A sum of squares for a multi-spin Ising model in a transverse field on an infinite chain of period three

Each site has a spin ½ with Pauli matrices X, Y, Z, and a string is a product of these. H is the sum of h over all shifts of the site numbers by multiples of 3. Enclose the ground-state energy per cell, e₀, for
  h = −Z₃Z₄Z₅ − Z₂Z₃Z₄ + 3Z₁Z₂Z₃ − 5X₁ − 5X₂ − 5X₃

Bounds are rounded outwards (lower ones down, upper ones up). Unless stated otherwise, percentages come from the rounded numbers as printed.

Giving each term its own lowest eigenvalue, e₀ ≥ −20. The aim is to write the energy as a constant plus squares A†A, whose means cannot be negative. H is unchanged by shifts. Average the ground state over them, and write ≃ between operators that then have equal means. In A†A, two strings with real coefficients leave a cross term only if they commute, and a relative factor i reverses that. Take
  A₁ = 3 − 3X₃ − iY₁Z₂Z₃ + 2iZ₁Y₂Z₃
    A₁†A₁ = 23 − 18X₃ + 6Y₁Z₂Y₃ − 12Z₁Y₂Y₃ − 4X₁X₂
  A₂ = 6 − Z₃Z₄Z₅ + 3Z₄Z₅Z₆ − X₄ − 4X₅ − 2iZ₄Z₅Y₆
    A₂†A₂ = 67 − 12Z₃Z₄Z₅ + 36Z₄Z₅Z₆ − 12X₄ − 48X₅ − 6Z₃Z₆ − 12X₆ + 8X₄X₅ + 4Y₄Z₅Y₆ + 16Z₄Y₅Y₆ ≃ 67 − 12Z₃Z₄Z₅ + 36Z₁Z₂Z₃ − 12X₁ − 48X₂ − 6Z₃Z₆ − 12X₃ + 8X₁X₂ + 4Y₁Z₂Y₃ + 16Z₁Y₂Y₃
  A₃ = 4 − Z₂Z₃Z₄ − 4X₄ + iZ₄Z₅Y₆
    A₃†A₃ = 34 − 8Z₂Z₃Z₄ − 32X₄ − 8Y₄Z₅Y₆ ≃ 34 − 8Z₂Z₃Z₄ − 32X₁ − 8Y₁Z₂Y₃
  A₄ = 9Z₃ + 2Z₆ − 8iY₃
    A₄†A₄ = 149 + 36Z₃Z₆ − 144X₃
Let W = 8A₁†A₁ + 6A₂†A₂ + 9A₃†A₃ + A₄†A₄, and compare it with the energy term by term:
operator | coefficient in W | in 72h
Z₃Z₄Z₅ | 6·(−12) = −72 | −72
Z₂Z₃Z₄ | 9·(−8) = −72 | −72
Z₁Z₂Z₃ | 6·36 = 216 | 216
X₁ | 6·(−12) + 9·(−32) = −360 | −360
X₂ | 6·(−48) = −288 | −360
X₃ | 8·(−18) + 6·(−12) − 144 = −360 | −360
Y₁Z₂Y₃ | 8·6 + 6·4 + 9·(−8) = 0 | 0
Z₁Y₂Y₃ | 8·(−12) + 6·16 = 0 | 0
X₁X₂ | 8·(−4) + 6·8 = 16 | 0
Z₃Z₆ | 6·(−6) + 36 = 0 | 0
1 | 8·23 + 6·67 + 9·34 + 149 = 1041 | 0
So 72h ≃ W − 1041 − 72X₂ − 16X₁X₂. As ⟨W⟩ ≥ 0 and no string's mean exceeds 1 in size, e₀ ≥ (−1041 − 72 − 16)/72 = −1129/72 ≥ −15.6806.

For an upper bound, take the state (unnormalized, with Z = 1 on ↑), repeated every three sites:
  4|↑↑↑⟩ + 5|↑↑↓⟩ + 5|↑↓↑⟩ + 4|↑↓↓⟩ + 5|↓↑↑⟩ + 4|↓↑↓⟩ + 4|↓↓↑⟩ + 5|↓↓↓⟩ on sites 1, 2 and 3, with ⟨X₁⟩ = ⟨X₂⟩ = ⟨X₃⟩ = 40/41, ⟨Z₁⟩ = ⟨Z₃⟩ = ⟨Z₁Z₂⟩ = ⟨Z₂Z₃⟩ = 0, ⟨Z₁Z₂Z₃⟩ = −9/41
A term's mean is the product of its parts' means in the blocks. This gives ⟨h⟩ = 3·(−9/41) − 5·(40/41) − 5·(40/41) − 5·(40/41) = −627/41 ≤ −15.2926.

Hence −15.6806 ≤ e₀ ≤ −15.2926, a gap of 2.5% of the trial energy's depth below the spectrum's mean (at 0). A ring of 12 sites gives −15.367 (uncertified). Of the unrounded lower bound's slack in that ring, in shares rounded to add up, the squares in turn hold 10%, 22%, 27%, 33%, and the leftover terms 8%.